Onsager's lower bound for Kr³⁰⁺

Kr³⁰⁺ (carbon-like krypton) has 6 electrons and a fixed nucleus, with H = Σᵢ(−½∇ᵢ² − 36/rᵢ) + W (continuum, nonrelativistic, atomic units), where W sums 1/rᵢⱼ over 15 pairs. Bound its lowest energy E by replacing W with a one-electron potential.

Bounds are rounded outwards (lower ones down, upper ones up). Gaps and percentages come from the printed numbers.

The Hartree–Fock determinant 1s² 2s² 2p² ³P gives E ≤ −1829.6. Its repulsion, 111.3, is a spherical Hartree energy of 149.7 less X = 38.4 for exchange and self-interaction. Dropping W leaves hydrogenic shells with 2 and 4 electrons, so E ≥ −36²(2/2 + 4/8) = −1944.0.

Smear each electron into a unit cloud ∝ exp(−|x − xᵢ|²/s²). By Newton's theorem two clouds repel by at most 1/rᵢⱼ, and the 6 clouds minus any screening charge σ have positive Coulomb energy, a square that we drop. If σ is a sum of Gaussians with charges q and radii a,

W ≥ Σᵢu(rᵢ) − D,  u(r) = Σq erf(r/√(a² + s²))/r − 1/(√(2π)s),  D = ΣΣqq′/√(π(a² + a′²)).

The electrons are now independent, so E is at least the sum of the 6 lowest levels of −½∇² − 36/r + u, less D. One Gaussian, with q = 5.8, a = 0.12 and s = 0.067, makes u = 5.8 erf(r/√0.018889)/r − 1/(0.067√(2π)) and D = 5.8²/(0.12√(2π)) ≤ 111.84. Sturm counts bound the levels from below, per electron: 1s² −608.14, 2s² −136.10, 2p² −132.85, so E ≥ −1754.18 − 111.84 ≥ −1866.1.

Mean radii run from 0.042 to 0.18, so let each electron take, at each r, the allowed s that makes u largest. Each row refits the parameters (the first four rows start from the later ones), and its gap is measured from −1829.6.

Gaussians in σ | total charge | allowed widths | E ≥ | gap | gap/X | seconds
1 | 5.8 | 0.067 | −1866.1 | 36.5 | 0.951 | 1
3 | 6 | 0.065 | −1865.4 | 35.8 | 0.932 | 0.3
3 | 6.02 | 0.042, 0.091 | −1860.2 | 30.6 | 0.797 | 0.5
3 | 5.98 | 0.038, 0.068, 0.11 | −1859.0 | 29.4 | 0.766 | 0.4
1 | 5.36 | all | −1860.8 | 31.2 | 0.813 | 0.3
2 | 5.91 | all | −1857.7 | 28.1 | 0.732 | 0.3
3 | 6 | all | −1857.7 | 28.1 | 0.732 | 1

Of the first row's gap, more Gaussians alone remove 1.9%, free widths alone 15%, and both 23%.

With the single width 0.065, (q, a) = (1.13, 0.066), (2, 0.11), (2.87, 0.17) gives D ≤ 113.49 and, per electron, the lower bounds 1s² −607.13, 2s² −136.05, 2p² −132.77, so E ≥ −1751.90 − 113.49 ≥ −1865.4.

The last row's (q, a) = (1.47, 0.042), (1.95, 0.1), (2.58, 0.2) gives D ≤ 125.13 (the unrounded sum of self-energies near 20.5, 15.2, 13.3 and cross terms near 29.8, 20.9, 25.4). At a few radii, with one term for each Gaussian and the smeared electron's self-energy last, adding the terms as rounded:

r | best s | u(r) | screened charge 36 − ru
0.02 | 0.032 | 30.0 + 20.7 + 14.3 − 12.5 = 52.5 | 35.0
0.05 | 0.041 | 22.7 + 19.0 + 14.0 − 9.7 = 46.0 | 33.7
0.1 | 0.063 | 13.8 + 15.0 + 12.9 − 6.3 = 35.4 | 32.5
0.2 | 0.11 | 7.2 + 9.2 + 10.1 − 3.6 = 22.9 | 31.4
0.5 | 0.28 | 2.90 + 3.83 + 4.95 − 1.42 = 10.26 | 30.9

Its lowest levels, beside those of the bare nucleus:

subshell | electrons | −36²/2n² | level ≥ | running sum
1s | 2 | −648 | −600.27 | −1200.54
2s | 2 | −162 | −134.60 | −1469.74
2p | 2 | −162 | −131.39 | −1732.52

So E ≥ −1732.52 − 125.13 ≥ −1857.7, and the gap of 28.1 is 1.5% of the upper bound's size and 25% of the repulsion. Deleting each Gaussian in turn, without refitting, costs 16, 15 and 13.

Evaluating each step in the determinant splits the gap (uncertified):

source | first row | last row
smearing | 22.10 | 14.56
square: clouds about their spherical mean | 13.39 | 13.25
square: that mean minus σ | 0.58 | 0.01
the rest: orbital relaxation, mesh and rounding | 0.43 | 0.28

The hole energy, u minus the potential of σ, stands in for exchange. Per electron:

orbital | ⟨r⟩ | s there | exchange | hole energy | ratio
1s | 0.042 | 0.038 | −11.7 | −16.8 | 1.4
2s | 0.18 | 0.10 | −3.41 | −6.57 | 1.9
2p | 0.15 | 0.087 | −4.09 | −7.57 | 1.9

Summed over the determinant's electrons, hole energies overshoot exchange by 10 and 13 in shells n = 1 and 2. The gap is 22% of the 2p orbital's binding energy, 130.